Raising a lower bound a few operators at a time: 4 electrons in 6 orbitals of Sc(SH)(CH₂)

Sc(SH)(CH₂), bent to 120°. Bond lengths in Å: Sc–C 1.92. We keep 4 electrons in 6 localized RHF/def2-SVP orbitals, and freeze the other 42. Filled in the mean field: 1 = σ(Sc–C), 2 = π(Sc–C). Empty: 3 = sd(Sc), 4 = d(Sc), 5 = π*(Sc–C), 6 = σ*(Sc–C).

Let a_p and b_p remove an up and a down electron from orbital p, and E_pq = a_p†a_q + b_p†b_q. Then H = Σ h_pq E_pq + ½ Σ (pq|rs) (E_pq E_rs − δ_qr E_ps) is defined by these rounded integrals, with h_pq = h_qp and (pq|rs) = (qp|rs) = (rs|pq). Any others are set to zero. That can drop small repulsion integrals, apart from their mean field, which we add to h. With that and the rounding, this H is only a model of the active space. Energies are in millihartree.
h11 = −1871, h22 = −1460, h33 = −1029, h44 = −1112, h55 = −1166, h66 = −1016, h13 = 72, h14 = −22, h16 = 207, h25 = 112, h34 = −25, h35 = 71, h36 = 129, h45 = −49, h46 = −29, h56 = 103
(11|11) = 578, (11|22) = 432, (11|33) = 290, (11|44) = 338, (11|55) = 401, (11|66) = 384, (22|22) = 399, (22|33) = 262, (22|44) = 310, (22|55) = 368, (22|66) = 317, (33|33) = 328, (33|44) = 376, (33|55) = 332, (33|66) = 321, (44|44) = 530, (44|55) = 429, (44|66) = 392, (55|55) = 444, (55|66) = 386, (66|66) = 387
(12|12) = 53, (13|13) = 11, (15|15) = 15, (16|16) = 84, (24|24) = 10, (25|25) = 102, (26|26) = 10, (34|34) = 22, (35|35) = 12, (36|36) = 44, (45|45) = 15, (46|46) = 14, (56|56) = 15
(11|13) = −35, (11|14) = 11, (11|16) = −96, (11|25) = −41, (11|34) = 12, (11|35) = −24, (11|36) = −52, (11|45) = 15, (11|46) = 13, (11|56) = −21, (22|13) = −18, (22|16) = −55, (22|25) = −43, (22|35) = −20, (22|36) = −39, (22|45) = 11, (22|46) = 10, (22|56) = −16, (33|13) = −25, (33|16) = 40, (33|25) = 64, (33|34) = 29, (33|35) = −21, (33|36) = −64, (33|46) = 12, (44|12) = −14, (44|13) = −37, (44|14) = 13, (44|15) = −19, (44|16) = 62, (44|23) = −13, (44|24) = 17, (44|25) = 106, (44|26) = −10, (44|34) = 34, (44|35) = −34, (44|36) = −94, (44|46) = 27, (44|56) = −17, (55|13) = −36, (55|14) = 12, (55|15) = −12, (55|25) = 39, (55|34) = 20, (55|35) = −35, (55|36) = −80, (55|46) = 24, (55|56) = −18, (66|12) = −10, (66|13) = −38, (66|14) = 12, (66|15) = −11, (66|16) = 11, (66|25) = 42, (66|34) = 19, (66|35) = −28, (66|36) = −75, (66|46) = 20, (66|56) = −18
(12|15) = −13, (12|24) = −11, (12|56) = 17, (13|25) = −12, (13|36) = 19, (15|25) = −10, (15|26) = 11, (16|25) = 73, (16|36) = −26, (24|25) = 10, (25|36) = −33, (25|46) = 11, (34|36) = −12, (35|36) = 12

E₀ is the lowest energy of this finite-basis H for 4 electrons with total spin 0. ⟨H⟩ is linear in the moments γ_pq = ⟨E_pq⟩ and Γ(pq|rs) = ⟨E_pq E_rs⟩ − δ_qr γ_ps, the spin-free one- and two-electron reduced density matrices (RDMs). As H is real, we can take the state to be real, with γ_pq = γ_qp and Γ(pq|rs) = Γ(rs|pq) = Γ(qp|sr). Minimizing ⟨H⟩ over all values of the moments that meet a chosen set of necessary conditions is a semidefinite program, and gives a lower bound (the variational 2-RDM method, or bootstrap).

Our operators are the excitations E_pq, the triplet excitations M_pq = √6 b_p†a_q, the singlet pairs S_pq = b_q a_p + b_p a_q, the triplet pairs T_pq = √6 a_q a_p, the hole pairs S† and T†, and c_p = √2 a_p and c†. The square roots only clear fractions. Averaging a state over all directions of its spin leaves γ and Γ unchanged, so we always do so, for trial states too. Then γ and Γ determine the averages of our operators' products. Normal ordering gives
⟨S_pq†S_rs⟩ = Γ(pr|qs) + Γ(ps|qr)
⟨T_pq†T_rs⟩ = Γ(pr|qs) − Γ(ps|qr)
For holes, add 2δ_pq w_rs + 2δ_rs w_pq − δ_ps w_rq − δ_rq w_ps to each Γ(pq|rs), where w = δ − γ.

The N-representability conditions that we impose are:
- Sum rules, two for the number of electrons and one for the total spin: Σ γ_pp = 4, Σ_r Γ(pq|rr) = 3γ_pq and Σ_r Γ(pr|rq) = 0.
- Box bounds: 0 ≤ γ_pp ≤ 2, 0 ≤ Γ(pp|qq) ≤ 4, and any other γ is within ±1 and Γ within ±2.
- ⟨A†A⟩ ≥ 0 for each single operator A above.
- The square O†O has ⟨O†O⟩ ≥ 0 for every real combination O of the operators in a chosen basis, so that their moment matrix ⟨A†B⟩ is positive semidefinite. It has a block for each type of operator, and the constant 1 counts as type E. Complete blocks give the P (S, T), Q (S†, T†) and G (E, M) conditions.

This H is small enough to diagonalize, so we do that first. To make a trial state, we take the main kets of the exact lowest state, and optimize and round their amplitudes. This trial state, which we don't normalize, gives an upper bound. In its kets, pq creates the singlet pair a_p†b_q† + a_q†b_p†, and pp creates a_p†b_p†.
ψ = 100|11 22⟩ − 16|11 55⟩ − 7|22 66⟩ − 5|16 25⟩ + 4|11 25⟩ + 3|11 24⟩ − 3|11 45⟩ − 3|13 22⟩ − 2|11 44⟩ − 2|12 55⟩ + 2|12 56⟩ + 2|13 25⟩ + 2|16 55⟩ + |11 56⟩ − |11 66⟩ − |13 55⟩ + |16 22⟩ − |22 55⟩ + |25 66⟩ + |55 66⟩
Its energy is U ≈ −4104.117, and its correlation energy, counted from its first ket, is 41. The orbitals hold 1.97, 1.92, 0.00, 0.00, 0.07 and 0.03 electrons, each rounded separately. By the gap we mean U minus the lower bound, and by a gain or loss a rise or fall of the lower bound. We also solve with complete blocks beforehand, and use that bound and E₀ to judge our progress and decide when to stop.

We start with these operators in the basis:
Complete blocks: E, M
The bound is then −4111.46.

At each step we look for single operators or small groups that would rule out the current minimizer, and shortlist them, mainly by cheap estimates that use ψ. We try each candidate by solving again, and keep the one that raises the bound most per operator. Those that we show or work through are picked afterwards: the winner, and a sample that favours large gains and violations. Choices are made before rounding, and ties or very near ties are broken arbitrarily. Gains, losses and computed bounds follow from the rounded gaps, so a very small gain or loss shows as zero. Moments, matrix entries, weights and other diagnostics are each rounded from unrounded values, so they can disagree in the last digits, or show as zero when small. Numbers are computed in floating point unless they are called proved. Proved bounds are rounded outwards, and the windows between them come from the printed numbers, as do percentages. By the minimizer we mean the optimal moments, taken near their analytic centre if they aren't unique.

The dual solution is a certificate: it writes ⟨H⟩ as the bound plus nonnegative terms, such as weighted squares. A term's slack is its value in ψ, so the slacks add up to the gap and show where the bound, or ψ, falls short. In a tight certificate, an operator's square can therefore have a large weight only if the operator nearly annihilates ψ. A certificate's split into squares isn't unique, so squares that we quote in different places can come from different splits. If a square averages to −v at the minimizer, forcing it up to zero should raise the bound by about kv²/2, where k is its stiffness. A new operator often gains more than that, since it allows other squares too. One extra solve gives the stiffness of every square: 1/k = gᵀ(∇²Φ)⁻¹g, where g is the gradient of that average with respect to the independent moments, and Φ = −μ Σ log det is the interior-point solver's barrier, summed over the blocks and scalar inequalities, at the central path's point with μ = gap/200.

Step 1. The gap is 7.34. We try 12 candidates, and show 9.
Terms with most slack, taking at most one from each block: the square of E25 + 0.94 E16 − 0.7 E36 + 1.37 + … with weight 59 has 1.6; the square of M24 + 0.92 M12 + 0.47 M25 + 0.43 M65 + … with weight 8.8 has 0.6.
The off-diagonal moments that lower the minimizer's energy most, relative to ψ, are γ25 = 0.019 (0.051 in ψ; coefficient 224 in ⟨H⟩, counting every term with this moment), γ16 = −0.015 (0.001 in ψ; coefficient 414 in ⟨H⟩) and Γ(16|16) = −0.17 (−0.13 in ψ; coefficient 84 in ⟨H⟩).
add | lowest eigenvector of the enlarged matrix | eigenvalue −v | eigenvector's square in ψ | k | kv²/2 | gain
S22, S33, S44, S55 | 0.6 S55 + 0.6 S33 + 0.5 S44 + 0.2 S22 | −0.22 | 0.015 | 43 | 1.0 | 1.83
S22, S33, S55 | 0.8 S55 + 0.6 S33 + 0.2 S22 | −0.14 | 0.009 | 44 | 0.43 | 0.72
S33, S35, S44 | 0.7 S33 + 0.6 S44 + 0.3 S35 | −0.10 | 0.001 | 140 | 0.70 | 0.85
S33, S44 | 0.7 S33 + 0.7 S44 | −0.088 | 0.0008 | 130 | 0.50 | 0.60
S33, S44, S55 | 0.7 S33 + 0.6 S44 + 0.5 S55 | −0.14 | 0.028 | 59 | 0.58 | 0.96
S33, S44, S66 | 0.7 S33 + 0.5 S44 + 0.5 S66 | −0.13 | 0.005 | 85 | 0.72 | 1.29
S33, S55 | 0.8 S33 + 0.6 S55 | −0.077 | 0.036 | 59 | 0.17 | 0.28
S11†, S22†, S55†, S66† | 0.8 S11† + 0.5 S22† + 0.1 S55† + 0.09 S66† | −0.059 | 0.0092 | 260 | 0.45 | 0.80
T35, T45 | 0.7 T35 + 0.7 T45 | −0.047 | 0.0014 | 200 | 0.22 | 0.33
We keep S22, S33, S44 and S55. To see why S55 and S22 go together, note that S55|11 55⟩ = S22|11 22⟩. These kets have amplitudes −16 and 100 in ψ, so they cancel in S55 + 0.16 S22. Its square averages to 0.0086 in ψ, against 0.10 for S55 alone. The new certificate has S22 in the square of S55 + 0.49 S44 + 0.31 S33 + 0.19 S22, with weight 12, and its cross terms with S22 supply 4.4 of the coefficient 10 of Γ(24|24) in ⟨H⟩.

Step 2. The gap is 5.51. We try 23 candidates, and show 7.
The minimizer has Γ(12|65) = −0.011 (−0.004 in ψ; coefficient 34 in ⟨H⟩). For A = T16 and B = T25,
⟨A†A⟩ = Γ(11|66) − Γ(16|61) = 0
⟨A†B⟩ = Γ(12|65) − Γ(15|62) = −0.0065, ⟨B†B⟩ = Γ(22|55) − Γ(25|52) = 0
So O = A + B has ⟨O†O⟩ = −0.013, against 0.0017 in ψ.
Adding T16 and T25 would give the enlarged matrix the lowest eigenvalue −0.0065, whose eigenvector's square has stiffness 4800, which suggests a gain of 0.10. They gain 0.18.
Other candidates:
add | eigenvector | −v | in ψ | k | kv²/2 | gain
S35 | 0.6 S35 + 0.6 S33 − 0.5 S55 + 0.1 S44 + … | −0.034 | 0.0016 | 150 | 0.09 | 0.13
S36 | 0.7 S36 + 0.6 S55 + 0.4 S33 + 0.1 S44 + … | −0.017 | 0.0029 | 310 | 0.04 | 0.10
S46 | 0.7 S46 − 0.7 S33 − 0.2 S55 + 0.06 S44 + … | −0.026 | 0.0004 | 230 | 0.08 | 0.17
S66 | 0.7 S33 + 0.6 S66 − 0.3 S55 + 0.2 S44 + … | −0.059 | 0.0074 | 220 | 0.38 | 0.53
S11†, S22†, S66† | S11† + 0.3 S22† + 0.09 S66† | −0.014 | 0.016 | 800 | 0.08 | 0.14
T23, T24 | 0.8 T24 − 0.7 T23 | −0.023 | 0.0031 | 210 | 0.06 | 0.13
We keep S66, which takes a singlet pair from σ*(Sc–C). Since S66 takes an electron from the nearly empty σ*(Sc–C), it nearly annihilates ψ, and its square averages to only 0.020 there. The new certificate has S66 in the square of S33 + 0.96 S66 − 0.75 S55 + 0.37 S44 + …, with weight 5.8, and its cross terms with S66 supply 22 of the coefficient 44 of Γ(36|36) in ⟨H⟩.

Step 3. The gap is 4.98. We try 21 candidates, and show 10.
Slack in each block or other part of the certificate, leaving out any that rounds to zero: single operators 0.1, E 2.7, M 2.0, S 0.2.
Terms with most slack: the square of E16 + 0.96 E25 − 0.42 E22 + 1.55 + … with weight 112 has 1.2; the square of M12 − 0.83 M16 − 0.65 M55 − 0.63 M56 + … with weight 10 has 0.6.
(a) The minimizer has Γ(33|36) = −0.010 (0.000 in ψ; coefficient −128 in ⟨H⟩) and Γ(34|36) = 0.010 (0.000 in ψ; coefficient −24 in ⟨H⟩). For A = S33, B = S36, C = S46 and D = S11,
⟨A†A⟩ = 2Γ(33|33) = 0.009
⟨A†B⟩ = 2Γ(33|36) = −0.019, ⟨B†B⟩ = Γ(33|66) + Γ(36|63) = 0
⟨A†C⟩ = 2Γ(34|36) = 0.020, ⟨B†C⟩ = Γ(34|66) + Γ(36|64) = 0.006, ⟨C†C⟩ = Γ(44|66) + Γ(46|64) = 0.001
⟨A†D⟩ = 2Γ(13|13) = −0.13, ⟨B†D⟩ = 2Γ(13|16) = −0.04, ⟨C†D⟩ = 2Γ(14|16) = 0.01, ⟨D†D⟩ = 2Γ(11|11) = 3.87
So O = A + 0.9B − 0.8C + 0.04D has ⟨O†O⟩ = −0.073, against 0.0062 in ψ.
Adding S11, S36 and S46 would give eigenvalue −0.045 and stiffness 430, so we expect 0.44. They gain 1.07, and separately they gain 0.33, 0.29 and 0.15.
(b) The minimizer has Γ(35|63) = −0.006 (0.000 in ψ; coefficient 24 in ⟨H⟩) and Γ(33|56) = −0.006 (0.000 in ψ; coefficient 0 in ⟨H⟩). For A = S36, B = S35 and C = S11,
⟨A†A⟩ = Γ(33|66) + Γ(36|63) = 0
⟨A†B⟩ = Γ(33|56) + Γ(35|63) = −0.012, ⟨B†B⟩ = Γ(33|55) + Γ(35|53) = 0.009
⟨A†C⟩ = 2Γ(13|16) = −0.04, ⟨B†C⟩ = 2Γ(13|15) = 0.01, ⟨C†C⟩ = 2Γ(11|11) = 3.87
So O = A + 0.7B + 0.01C has ⟨O†O⟩ = −0.013, against 0.0009 in ψ.
Adding S11, S35 and S36 would give eigenvalue −0.042 and stiffness 620, so we expect 0.55. They gain 0.99, and separately they gain 0.33, 0.06 and 0.29.
Gains from other candidates: S11 → 0.33; S16 → 0.02; S25 → 0.04; S34 → 0.10; S36 → 0.29; S45 → 0.05; S56 → 0.04; T16 and T25 → 0.13.
We keep S11, S36 and S46. Note that S66|22 66⟩ = S11|11 22⟩. These kets have amplitudes −7 and 100 in ψ, so they cancel in S66 + 0.07 S11. Its square averages to 0.0017 in ψ, against 0.020 for S66 alone. The new certificate has S11 in the square of S33 + S36 + 0.74 S66 + 0.09 S11 + …, with weight 14, and its cross terms with S11 supply 5.0 of the coefficient 11 of Γ(13|13) in ⟨H⟩.

Step 4. The gap is 3.91. We try 19 candidates, and show 10.
(a) The minimizer has Γ(35|36) = −0.013 (0.000 in ψ; coefficient 24 in ⟨H⟩), Γ(33|33) = 0.004, Γ(55|66) = 0.021 and Γ(56|65) = −0.007. For O = S33 + 0.9 S56,
⟨O†O⟩ = 2Γ(33|33) + 0.81[Γ(55|66) + Γ(56|65)] + 3.6Γ(35|36) = 0.008 + 0.011 − 0.047 = −0.028, against 0.014 in ψ.
Adding S56 would give eigenvalue −0.021 and stiffness 240, so we expect 0.05. It gains 0.09.
(b) The minimizer has Γ(33|46) = 0.009 (0.000 in ψ; coefficient 24 in ⟨H⟩), Γ(34|63) = 0.006 (0.000 in ψ; coefficient −24 in ⟨H⟩), Γ(33|44) = 0, Γ(33|66) = 0.003, Γ(34|43) = 0 and Γ(36|63) = −0.002. For O = S34 − S36,
⟨O†O⟩ = [Γ(33|44) + Γ(34|43)] + [Γ(33|66) + Γ(36|63)] − 2[Γ(33|46) + Γ(34|63)] = 0.000 + 0.001 − 0.030 = −0.029, against 0 in ψ.
Adding S34 would give eigenvalue −0.019 and stiffness 550, so we expect 0.10. It gains 0.21.
(c) The minimizer has Γ(23|32) = 0.027 (−0.002 in ψ; coefficient 0 in ⟨H⟩) and Γ(23|42) = −0.010 (0.000 in ψ; coefficient 0 in ⟨H⟩). For A = T23, B = T24 and C = T26,
⟨A†A⟩ = Γ(22|33) − Γ(23|32) = 0.006
⟨A†B⟩ = Γ(22|34) − Γ(23|42) = 0.018, ⟨B†B⟩ = Γ(22|44) − Γ(24|42) = 0.004
⟨A†C⟩ = Γ(22|36) − Γ(23|62) = −0.027, ⟨B†C⟩ = Γ(22|46) − Γ(24|62) = 0.007, ⟨C†C⟩ = Γ(22|66) − Γ(26|62) = 0.06
So O = A − 0.9B + 0.4C has ⟨O†O⟩ = −0.040, against 0.0087 in ψ.
Adding T23, T24 and T26 would give eigenvalue −0.021 and stiffness 340, so we expect 0.07. They gain 0.13.
Gains from other candidates: S13 → 0.03; S14 → 0.02; S24 → 0.04; S25 → 0.04; S35 → 0.14; S45 → 0.02; T16 and T25 → 0.04.
We keep S34, which takes a singlet pair from sd(Sc) and d(Sc). Since S34 takes an electron from the nearly empty sd(Sc), it nearly annihilates ψ, and its square averages to about 0 there. The new certificate has S34 in the square of S34 − 0.63 S36 + 0.25 S46 + 0.2 S44 + …, with weight 16, and its cross terms with S34 supply −20 of the coefficient −24 of Γ(34|63) in ⟨H⟩.

Step 5. The gap is 3.70. We try 18 candidates, and show 10.
(a) The minimizer has Γ(35|54) = 0.009 (0.000 in ψ; coefficient 0 in ⟨H⟩), Γ(34|55) = −0.007 (0.000 in ψ; coefficient 40 in ⟨H⟩), Γ(33|55) = 0.007, Γ(35|53) = 0.001, Γ(44|55) = 0.004 and Γ(45|54) = 0.004. For O = T45 + 0.8 T35,
⟨O†O⟩ = [Γ(44|55) − Γ(45|54)] + 0.64[Γ(33|55) − Γ(35|53)] + 1.6[Γ(34|55) − Γ(35|54)] = 0.000 + 0.004 − 0.026 = −0.022, against 0.0018 in ψ.
Adding T35 and T45 would give eigenvalue −0.013 and stiffness 320, so we expect 0.03. They gain 0.07.
(b) The minimizer has Γ(33|35) = −0.008 (0.000 in ψ; coefficient −42 in ⟨H⟩) and Γ(35|63) = −0.007 (0.000 in ψ; coefficient 24 in ⟨H⟩). For A = S35, B = S33 and C = S36,
⟨A†A⟩ = Γ(33|55) + Γ(35|53) = 0.008
⟨A†B⟩ = 2Γ(33|35) = −0.015, ⟨B†B⟩ = 2Γ(33|33) = 0.007
⟨A†C⟩ = Γ(33|56) + Γ(35|63) = −0.010, ⟨B†C⟩ = 2Γ(33|36) = −0.001, ⟨C†C⟩ = Γ(33|66) + Γ(36|63) = 0.001
So O = A + 0.8B + 0.8C has ⟨O†O⟩ = −0.028, against 0.0009 in ψ.
Adding S35 would give eigenvalue −0.018 and stiffness 240, so we expect 0.04. It gains 0.16.
(c) The minimizer has Γ(11|11) = 1.938 (1.950 in ψ) and Γ(16|16) = −0.162 (−0.134 in ψ; coefficient 84 in ⟨H⟩). For A = S11† and B = S66†,
⟨A†A⟩ = 4 − 4γ11 + 2Γ(11|11) = 0.0255
⟨A†B⟩ = 2Γ(16|16) = −0.324, ⟨B†B⟩ = 4 − 4γ66 + 2Γ(66|66) = 3.90
So O = A + 0.08B has ⟨O†O⟩ = −0.0014, against 0.0023 in ψ.
Adding S11† and S66† would give eigenvalue −0.0013 and stiffness 2500, so we expect less than 0.01. They gain 0.00.
Gains from other candidates: S12 → 0.01; S25 → 0.04; S45 → 0.02; S56 → 0.09; T16 and T25 → 0.05; T23 and T24 → 0.07; T23, T24 and T26 → 0.11.
We keep S35, which takes a singlet pair from sd(Sc) and π*(Sc–C).

Step 6. The gap is 3.54. We try 17 candidates, and show 9.
(a) The minimizer has Γ(35|36) = −0.017 (0.000 in ψ; coefficient 24 in ⟨H⟩), Γ(33|33) = 0.003, Γ(55|66) = 0.020 and Γ(56|65) = −0.007. For O = S33 + 0.9 S56,
⟨O†O⟩ = 2Γ(33|33) + 0.81[Γ(55|66) + Γ(56|65)] + 3.6Γ(35|36) = 0.006 + 0.011 − 0.061 = −0.044, against 0.014 in ψ.
Adding S56 would give eigenvalue −0.030 and stiffness 260, so we expect 0.12. It gains 0.18.
(b) The minimizer has Γ(22|55) = 0.018 (0.021 in ψ) and Γ(22|56) = −0.010 (−0.003 in ψ; coefficient −32 in ⟨H⟩). For A = T25 and B = T26,
⟨A†A⟩ = Γ(22|55) − Γ(25|52) = 0
⟨A†B⟩ = Γ(22|56) − Γ(25|62) = −0.015, ⟨B†B⟩ = Γ(22|66) − Γ(26|62) = 0.06
So O = A + 0.2B has ⟨O†O⟩ = −0.0036, against 0.0042 in ψ.
Adding T25 and T26 would give eigenvalue −0.0035 and stiffness 3400, so we expect 0.02. They gain 0.01.
(c) The minimizer has Γ(12|65) = −0.010 (−0.004 in ψ; coefficient 34 in ⟨H⟩) and Γ(22|55) = 0.018 (0.021 in ψ). For A = T25 and B = T16,
⟨A†A⟩ = Γ(22|55) − Γ(25|52) = 0
⟨A†B⟩ = Γ(12|65) − Γ(15|62) = −0.0051, ⟨B†B⟩ = Γ(11|66) − Γ(16|61) = 0.004
So O = A + 0.7B has ⟨O†O⟩ = −0.0052, against 0.0020 in ψ.
Adding T16 and T25 would give eigenvalue −0.0034 and stiffness 6400, so we expect 0.04. They gain 0.03.
Gains from other candidates: S13 → 0.04; S23 → 0.00; S24 → 0.05; S26 → 0.03; S11† and S66† → 0.00; T35 and T45 → 0.05.
We keep S56, which takes a singlet pair from π*(Sc–C) and σ*(Sc–C). The new certificate has S56 in the square of S36 + 0.79 S33 − 0.57 S46 + 0.28 S56 + …, with weight 20, and its cross terms with S56 supply 18 of the coefficient 24 of Γ(35|36) in ⟨H⟩.

Step 7. The gap is 3.36. We try 34 candidates, and show 10.
Slack by part: E 2.05, M 1.14, S 0.17.
Off the diagonal, the energy is lowered most by Γ(16|16) = −0.160 (−0.134 in ψ; coefficient 84 in ⟨H⟩), Γ(16|22) = 0.042 (0.024 in ψ; coefficient −110 in ⟨H⟩) and γ25 = 0.042 (0.051 in ψ; coefficient 224 in ⟨H⟩).
add | eigenvector | −v | in ψ | k | kv²/2 | gain
S14 | 0.6 S35 − 0.4 S56 − 0.4 S14 − 0.3 S46 + … | −0.0014 | 0.0023 | 1900 | <0.01 | 0.01
S16 | 0.7 S66 + 0.5 S33 + 0.3 S16 − 0.2 S55 + … | −0.0030 | 0.0019 | 6500 | 0.03 | 0.04
S24 | 0.7 S24 + 0.5 S33 + 0.4 S36 − 0.3 S34 + … | −0.0075 | 0.0013 | 690 | 0.02 | 0.05
S25 | 0.6 S55 − 0.5 S66 + 0.4 S25 + 0.3 S36 + … | −0.0056 | 0.0021 | 1300 | 0.02 | 0.06
S11†, S22†, S55†, S66† | 0.8 S11† + 0.5 S22† + 0.1 S55† + 0.08 S66† | −0.028 | 0.0077 | 590 | 0.23 | 0.35
T15, T23 | T23 − 0.1 T15 | −0.0025 | 0.0041 | 1200 | <0.01 | 0.01
T15, T25 | T25 − 0.1 T15 | −0.0024 | 0.0029 | 5400 | 0.02 | 0.01
T16, T25 | 0.8 T25 + 0.5 T16 | −0.0032 | 0.0015 | 7100 | 0.04 | 0.04
T23, T25, T26 | 0.7 T23 + 0.6 T25 + 0.4 T26 | −0.012 | 0.0064 | 550 | 0.04 | 0.09
T25, T26 | T25 + 0.2 T26 | −0.0038 | 0.0043 | 3300 | 0.02 | 0.02
We keep S11†, S22†, S55† and S66†. Note that S11†|22 66⟩ = S66†|11 22⟩. These kets have amplitudes −7 and 100 in ψ, so they cancel in S11† + 0.07 S66†. Its square averages to 0.0018 in ψ, against 0.020 for S11† alone. The new certificate has S66† in the square of S11† + 0.34 S22† + 0.08 S66† + 0.07 S55†, with weight 25, and its cross terms with S66† supply 2.8 of the coefficient 10 of Γ(26|26) in ⟨H⟩.

Step 8. The gap is 3.01. We try 30 candidates, and show 13.
Terms with most slack: the square of E16 + 0.97 E25 − 0.46 E11 + 1.68 + … with weight 123 has 0.9; the square of M16 + 0.5 M11 − 0.41 M24 + 0.19 M44 + … with weight 34 has 0.23.
(a) The minimizer has Γ(22|56) = −0.011 (−0.003 in ψ; coefficient −32 in ⟨H⟩) and Γ(22|55) = 0.0181 (0.0213 in ψ). For A = T25 and B = T26,
⟨A†A⟩ = Γ(22|55) − Γ(25|52) = 0
⟨A†B⟩ = Γ(22|56) − Γ(25|62) = −0.016, ⟨B†B⟩ = Γ(22|66) − Γ(26|62) = 0.059
So O = A + 0.3B has ⟨O†O⟩ = −0.0043, against 0.0054 in ψ.
Adding T25 and T26 would give eigenvalue −0.0043 and stiffness 3400, so we expect 0.03. They gain 0.02.
(b) The minimizer has Γ(12|65) = −0.009 (−0.004 in ψ; coefficient 34 in ⟨H⟩) and Γ(22|55) = 0.0181 (0.0213 in ψ). For A = T25 and B = T16,
⟨A†A⟩ = Γ(22|55) − Γ(25|52) = 0
⟨A†B⟩ = Γ(12|65) − Γ(15|62) = −0.0052, ⟨B†B⟩ = Γ(11|66) − Γ(16|61) = 0.002
So O = A + 0.9B has ⟨O†O⟩ = −0.0077, against 0.0017 in ψ.
Adding T16 and T25 would give eigenvalue −0.0044 and stiffness 7200, so we expect 0.07. They gain 0.08.
(c) The minimizer has Γ(11|11) = 1.942 (1.950 in ψ) and Γ(12|15) = 0.009 (0.001 in ψ; coefficient −26 in ⟨H⟩). For A = S11†, B = S25†, C = S22† and D = S66†,
⟨A†A⟩ = 4 − 4γ11 + 2Γ(11|11) = 0.0279
⟨A†B⟩ = 2Γ(12|15) = 0.0175, ⟨B†B⟩ = 2 − γ22 − γ55 + Γ(22|55) + Γ(25|52) = 0.064
⟨A†C⟩ = 2Γ(12|12) = 0.0045, ⟨B†C⟩ = −2γ25 + 2Γ(22|25) = 0.055, ⟨C†C⟩ = 4 − 4γ22 + 2Γ(22|22) = 0.143
⟨A†D⟩ = 2Γ(16|16) = −0.293, ⟨B†D⟩ = 2Γ(26|56) = −0.003, ⟨C†D⟩ = 2Γ(26|26) = −0.103, ⟨D†D⟩ = 4 − 4γ66 + 2Γ(66|66) = 3.91
So O = A − 0.4B + 0.2C + 0.08D has ⟨O†O⟩ = −0.0021, against 0.0087 in ψ.
Adding S25† would give eigenvalue −0.011 and stiffness 1300, so we expect 0.08. It gains 0.17.
Gains from other candidates: S13 → 0.04; S16 → 0.05; S23 → 0.01; S24 → 0.04; S45 → 0.03; S16† → 0.12; S16†, S25† and S45† → 0.34; S26† → 0.02; S45† → 0.05; T24, T34 and T45 → 0.08.
We keep S25†, which puts a singlet pair into π(Sc–C) and π*(Sc–C).

With 16 operators added, the bound is −4106.952 and the gap is 2.835. We stop here to keep the program small.

To judge what completing one block would gain, we can add up kv²/2 over the negative eigenvectors that it would have at the last minimizer:
block | lowest eigenvalue | Σ kv²/2 | gain
S | −0.011 | 0.059 | 0.352
S† | −0.0089 | 0.15 | 0.230
T | −0.015 | 0.14 | 0.551
T† | 0.0073 | 0 | 0.000
Completing every block, which gives all of P, Q and G, would leave a gap of 1.827. Adding the T1 and T2 conditions as well, ⟨O†O + OO†⟩ ≥ 0 for every cubic O, would leave 0.791.

To see which of the first 7 choices still matter, we take each out of the final basis in turn:
operators | gain when added | loss if removed now
S22, S33, S44, S55 | 1.83 | 3.09
S66 | 0.53 | 0.90
S11, S36, S46 | 1.07 | 1.08
S34 | 0.21 | 0.23
S35 | 0.16 | 0.22
S56 | 0.18 | 0.19
S11†, S22†, S55†, S66† | 0.35 | 0.52

A cheaper search takes the candidate with the highest score per operator at each step, without trying the others. Let −v be the lowest eigenvalue that the candidate's block would have at the minimizer, and s the average in ψ of that eigenvector's square. To offset the factors √6, we divide the violations in blocks M, T and T† by 3 before comparing them. From the same start, each score picks up to 15 operators, and stops sooner if it finds no candidate that fits. These are its picks, and the gap after each:
By the violation v: S22, S33, S44 and S55 → 5.51; S66 → 4.98; S36 → 4.69; S46 → 4.39; S11 → 3.91; S56 → 3.82; S35 → 3.60; S34 → 3.36; S24 → 3.31; S45 → 3.27; S25 → 3.19; S12 → 3.13.
By the relative violation v/(v + s): S33 and S34 → 7.25; S36 → 7.13; S46 → 6.86; S35 → 6.36; S44 → 5.69; S24 → 5.59; S23 → 5.57; S45 → 5.54; S66 → 4.69; S13 → 4.64; S11 → 4.21; S56 → 4.08; S12 → 4.06; S15 → 4.04.
By their product v²/(v + s): S22, S33, S44 and S55 → 5.51; S66 → 4.98; S36 → 4.69; S46 → 4.39; S35 → 4.21; S11 → 3.77; S56 → 3.60; S34 → 3.36; S24 → 3.31; S45 → 3.27; S25 → 3.19; S12 → 3.13.
The search above left 3.01 after 15 operators.

The sum-of-squares certificate for the conditions that we chose, rounded to rational numbers and verified in exact arithmetic, proves E₀ ≥ −4106.952. These are some of its main squares:
weight | operator | slack
195 | E16 + 0.47 E25 − 0.31 E22 + 1.16 + … | 0.62
93 | E25 − 0.34 E11 − 0.22 E22 + 1.01 + … | 0.36
87 | E12 + 0.59 E65 + 0.2 E66 − 0.27 + … | 0.28
55 | M16 + 0.45 M11 + 0.37 M25 + 0.18 M22 + … | 0.15
42 | E66 + 0.95 E11 − 0.38 E56 − 1.62 + … | 0.16
19 | M25 + 0.36 M22 − 0.22 M54 − 0.2 M23 + … | 0.06
The sum E11 + E66 counts the electrons in σ(Sc–C) and σ*(Sc–C) together, and that number fluctuates much less than its parts: its variance is 0.0051 in ψ, against 0.035 for E66 alone.

With the trial state, we have proved −4106.952 ≤ E₀ ≤ −4104.116, a window of 2.836, or 6.9% of ψ's correlation energy. Our earlier diagonalization gave E₀ ≈ −4104.882, so the lower bound is off by 2.070 and the upper by 0.766.